Density-matrix bounds for LiAsH₂ as its As–H bonds stretch, (4e, 4o)

The model geometry is Cs, with these bond lengths in Å: Li–As 2.43; each As–H 1.54. Angles: H1–As–H2 91°, H1–As–Li 88°. From there As–H1 and As–H2 are set to r = 1.3, 1.54, 1.8, 2.2, 2.6, 3.1 and 3.9 Å, the pieces moving rigidly. At each point H is the Coulomb Hamiltonian of 4 electrons in the 4 natural orbitals of a ¹A′ CASSCF/cc-pVDZ solution, with 17 inner orbitals (13 a′, 4 a″) kept full. This finite model is defined by its integrals in double precision, and its lower bounds say nothing about the continuum.

Orbitals at 1.54 Å (Cs labels; main atomic weights):
1 (a′): σ(As–H); As 4p 54%, H 1s 44%
2 (a″): σ(As–H); H 1s 55%, As 4p 44%
3 (a″): σ*(As–H); As 4p 53%, H 1s 44%
4 (a′): σ*(As–H); H 1s 48%, As 4p 36%

E(r) is H's lowest singlet eigenvalue, in millihartree (mEh) from −2242.781 hartree. The correlation energy will mean its depth below the restricted Hartree–Fock solution of H that is reached from Φ, the closed-shell determinant of these orbitals with most weight in that state. How do the lower bounds hold up along this path, and do MP2 or coupled cluster fall below them?

Energy bounds are rounded outwards (lower ones down, upper ones up), and MP2, CCSD and CCSD(T) energies towards E. The bounds' gaps, and the percentages that follow, come from the printed numbers, and are rounded up where marked ≤.

⟨H⟩ is linear in the one- and two-electron density matrices (the moments), so its minimum under conditions that every state obeys is a lower bound, here certified in interval arithmetic. The minimizing moments are called the optimum. With annihilators a, occupations n = a†a and their total N, ⟨B†B⟩ ≥ 0 for any linear combination B of monomials aa (D), a†a† (Q) or a†a (G). For aaa (T1) or a†aa (T2), the three-electron terms cancel in ⟨B†B + BB†⟩ ≥ 0. The moments are spin-invariant, and obey the sum rules ⟨X(N − 4)⟩ = ⟨XS_z⟩ = 0 for X = 1 or a†a.

Full CI gives the trial state Ψ (¹A′), which is numerically exact, so the gaps below are the lower bounds' own slack.
r | natural occupations | weight of Φ | correlation energy | E ≤
1.3 Å | 1.99 1.98 0.02 0.01 | 0.98 | 24.7 | 25.124
1.54 Å | 1.98 1.97 0.03 0.03 | 0.97 | 32.2 | −32.181
1.8 Å | 1.95 1.94 0.06 0.05 | 0.95 | 45.1 | −10.277
2.2 Å | 1.86 1.86 0.14 0.14 | 0.87 | 74.5 | 57.506
2.6 Å | 1.72 1.72 0.28 0.28 | 0.74 | 117 | 112.614
3.1 Å | 1.46 1.46 0.54 0.54 | 0.52 | 186 | 149.145
3.9 Å | 1.15 1.15 0.85 0.85 | 0.28 | 291 | 163.294

Lower bounds, with each gap as a share of the correlation energy:
r | DQ | DQG | DQG+T1 | DQG+T1+T2
1.3 Å | 10.23 (60%) | 24.262 (3.5%) | 25.118 (0.024%) | 25.123 (≤ 0.0041%)
1.54 Å | −41.68 (30%) | −32.675 (1.5%) | −32.184 (0.0093%) | −32.182 (≤ 0.0032%)
1.8 Å | −27.96 (39%) | −11.039 (1.7%) | −10.295 (0.040%) | −10.279 (≤ 0.0045%)
2.2 Å | 22.6 (47%) | 56.216 (1.7%) | 57.379 (0.17%) | 57.488 (0.024%)
2.6 Å | 53.7 (50%) | 110.53 (1.8%) | 112.198 (0.36%) | 112.541 (0.062%)
3.1 Å | 37.7 (60%) | 145.81 (1.8%) | 148.660 (0.26%) | 149.067 (0.042%)
3.9 Å | 6.6 (54%) | 162.266 (0.35%) | 163.243 (0.018%) | 163.273 (0.0072%)
mean seconds | 0.03 | 0.06 | 0.07 | 0.1

Next is the DQG optimum, uncertified. An eigenvalue is the least value of a condition's mean square over B with coefficients of norm 1 (– if above −10⁻⁵).
r | DQG gap | largest difference from Ψ's occupations | T1 eigenvalue | T2 eigenvalue | gap closed by T1
1.3 Å | 0.862 | 0.0012 | −0.0019 | −0.0033 | 99.3%
1.54 Å | 0.494 | 0.0012 | −0.0018 | −0.0032 | 99.4%
1.8 Å | 0.762 | 0.0020 | −0.0039 | −0.0068 | 98%
2.2 Å | 1.290 | 0.0025 | −0.0096 | −0.017 | 90%
2.6 Å | 2.084 | 0.0079 | −0.023 | −0.039 | 80%
3.1 Å | 3.335 | 0.0071 | −0.046 | −0.078 | 85%
3.9 Å | 1.028 | 0.034 | −0.071 | −0.12 | 95%

At 1.54 Å, Ψ has the leading weights |2200⟩ 0.972, |1111⟩ 0.013, |2020⟩ 0.0059 (digits are occupations of that point's natural orbitals, in order). The DQG optimum violates T1, for example on orbitals 2 [σ(As–H)] and 3, 4 [σ*(As–H)]. Take B₁ = a₄↓a₄↑a₂↑ and B₂ = a₃↓a₃↑a₂↑ (braces are anticommutators).
rounded mean of | Ψ | DQG
{B₁†, B₁} = n₂↑n₄↑n₄↓ + (1−n₂↑)(1−n₄↑)(1−n₄↓) = 1 − n₂↑ − n₄↑ − n₄↓ + n₂↑n₄↑ + n₂↑n₄↓ + n₄↑n₄↓ | 0.0094 | 0.0127
{B₂†, B₂} = n₂↑n₃↑n₃↓ + (1−n₂↑)(1−n₃↑)(1−n₃↓) | 0.0058 | 0.0042
{B₁†, B₂} = [n₂↑ + (1−n₂↑)]a†₄↑a†₄↓a₃↓a₃↑ = a†₄↑a†₄↓a₃↓a₃↑ | 0.0074 | 0.0085
For B = B₁ − 2B₂, the last column gives ⟨B†B + BB†⟩ = 0.0127 + 4×0.0042 − 4×0.0085 = −0.0045, against 0.0030 in Ψ. Alone, this 2×2 block gives E ≥ −32.412, closing 53% of the gap.

That optimum also violates T2, for example on orbitals 1, 2 [σ(As–H)] and 3, 4 [σ*(As–H)]. Take B₁ = a†₁↓a₄↓a₂↑ and B₂ = a†₂↓a₃↓a₂↑.
rounded mean of | Ψ | DQG
{B₁†, B₁} = (1−n₁↓)n₂↑n₄↓ + n₁↓(1−n₂↑)(1−n₄↓) = n₁↓ − n₁↓n₂↑ − n₁↓n₄↓ + n₂↑n₄↓ | 0.0095 | 0.0125
{B₂†, B₂} = n₂↑(1−n₂↓)n₃↓ + (1−n₂↑)n₂↓(1−n₃↓) | 0.0060 | 0.0041
{B₁†, B₂} = −[n₂↑ + (1−n₂↑)]a†₂↓a†₄↓a₃↓a₁↓ = −a†₂↓a†₄↓a₃↓a₁↓ | −0.0074 | −0.0084
In the last column the cross term's size exceeds the Cauchy–Schwarz limit √(0.0125×0.0041) = 0.0072. For B = B₁ + 2B₂, ⟨B†B + BB†⟩ = 0.0125 + 4×0.0041 − 4×0.0084 = −0.0047, against 0.0039 in Ψ. Alone, this 2×2 block gives E ≥ −32.527, closing 30% of the gap.

At 3.1 Å, where the DQG gap is largest in mEh, Ψ has the leading weights |2200⟩ 0.520, |1111⟩ 0.191, |2002⟩ 0.103. The DQG optimum violates T2, for example on orbitals 1, 2 [σ(As–H)] and 3 [σ*(As–H)]. Take B₁ = a†₁↓a₃↓a₂↑ and B₂ = a†₂↓a₃↓a₁↑.
rounded mean of | Ψ | DQG
{B₁†, B₁} = (1−n₁↓)n₂↑n₃↓ + n₁↓(1−n₂↑)(1−n₃↓) = n₁↓ − n₁↓n₂↑ − n₁↓n₃↓ + n₂↑n₃↓ | 0.214 | 0.204
{B₂†, B₂} = n₁↑(1−n₂↓)n₃↓ + (1−n₁↑)n₂↓(1−n₃↓) | 0.030 | 0.000
{B₁†, B₂} = −[n₃↓ + (1−n₃↓)]a†₂↑a†₂↓a₁↓a₁↑ = −a†₂↑a†₂↓a₁↓a₁↑ | −0.067 | −0.087
In the last column B₂ has a mean square of about zero, which by Cauchy–Schwarz leaves no room for such a cross term. For B = B₁ + 2B₂, ⟨B†B + BB†⟩ = 0.204 + 4×0.000 − 4×0.087 = −0.144, against 0.066 in Ψ. Alone, this 2×2 block gives E ≥ 147.09, closing 38% of the gap.

That optimum also violates T1, for example on orbitals 1, 2 [σ(As–H)] and 3 [σ*(As–H)]. Take B₁ = a₃↑a₂↓a₂↑ and B₂ = a₃↑a₁↓a₁↑.
rounded mean of | Ψ | DQG
{B₁†, B₁} = n₂↑n₂↓n₃↑ + (1−n₂↑)(1−n₂↓)(1−n₃↑) = 1 − n₂↑ − n₂↓ − n₃↑ + n₂↑n₂↓ + n₂↑n₃↑ + n₂↓n₃↑ | 0.205 | 0.204
{B₂†, B₂} = n₁↑n₁↓n₃↑ + (1−n₁↑)(1−n₁↓)(1−n₃↑) | 0.022 | 0.000
{B₁†, B₂} = [n₃↑ + (1−n₃↑)]a†₂↑a†₂↓a₁↓a₁↑ = a†₂↑a†₂↓a₁↓a₁↑ | 0.067 | 0.087
In the last column B₂ has a mean square of about zero, which by Cauchy–Schwarz leaves no room for such a cross term. For B = B₁ − 2B₂, ⟨B†B + BB†⟩ = 0.204 + 4×0.000 − 4×0.087 = −0.144, against 0.025 in Ψ. Alone, this 2×2 block gives E ≥ 146.97, closing 35% of the gap.

At 3.9 Å, Ψ has the leading weights |2200⟩ 0.282, |1111⟩ 0.242, |2020⟩ 0.173. The DQG optimum violates T1, for example on orbitals 1, 2 [σ(As–H)] and 4 [σ*(As–H)]. Take B₁ = a₄↑a₂↓a₂↑ and B₂ = a₄↑a₁↓a₁↑.
rounded mean of | Ψ | DQG
{B₁†, B₁} = n₂↑n₂↓n₄↑ + (1−n₂↑)(1−n₂↓)(1−n₄↑) = 1 − n₂↑ − n₂↓ − n₄↑ + n₂↑n₂↓ + n₂↑n₄↑ + n₂↓n₄↑ | 0.345 | 0.243
{B₂†, B₂} = n₁↑n₁↓n₄↑ + (1−n₁↑)(1−n₁↓)(1−n₄↑) | 0.001 | 0.000
{B₁†, B₂} = [n₄↑ + (1−n₄↑)]a†₂↑a†₂↓a₁↓a₁↑ = a†₂↑a†₂↓a₁↓a₁↑ | 0.019 | 0.118
For B = B₁ − 2B₂, the last column gives ⟨B†B + BB†⟩ = 0.243 + 4×0.000 − 4×0.118 = −0.229, against 0.273 in Ψ. Alone, this 2×2 block gives E ≥ 162.643, closing 37% of the gap.

MP2, CCSD (iterated from the CISD amplitudes) and CCSD(T) are floating-point values for the same H, on the restricted Hartree–Fock solution that Φ relaxes to. A value below a lower bound is marked with the first rung that shows it. A – means that the method was not run, the reference being too poor, or did not converge. A ? means that the printed bounds do not decide. Unmarked values lie above E.
r | HOMO–LUMO gap (hartree) | MP2 | CCSD | CCSD(T)
1.3 Å | 1.01 | 32.9 | 25.127 | 25.124 ?
1.54 Å | 0.84 | −20.4 | −32.170 | −32.179
1.8 Å | 0.66 | 8.3 | −10.252 | −10.272
2.2 Å | 0.47 | 92.0 | 57.506 ? | 57.456 < DQG+T1+T2
2.6 Å | 0.36 | 169.4 | 112.02 < DQG+T1 | 111.94 < DQG+T1
3.1 Å | 0.26 | 237.8 | 142.5 < DQG | 142.5 < DQG
3.9 Å | 0.15 | 283.5 | – | –
CCSD(T) is below this H's exact energy at 2.2 Å, 2.6 Å and 3.1 Å, at 3.1 Å by at least 149.067 − 142.5 = 6.567 mEh (3.5% of the correlation energy). CCSD is below this H's exact energy at 2.6 Å and 3.1 Å, at 3.1 Å by at least 149.067 − 142.5 = 6.567 mEh (3.5% of the correlation energy).

One point's lower bound and another's upper bound enclose E(3.9 Å) − E(1.54 Å), which the trial energies put at 195.475.
conditions | at least | at most | width over that
DQG | 162.266 − (−32.181) = 194.447 | 163.294 − (−32.675) = 195.969 | 0.78%
DQG+T1 | 163.243 − (−32.181) = 195.424 | 163.294 − (−32.184) = 195.478 | 0.028%
DQG+T1+T2 | 163.273 − (−32.181) = 195.454 | 163.294 − (−32.182) = 195.476 | 0.011%
DQ proves that 1.54 Å is the lowest of these points in this orbital space.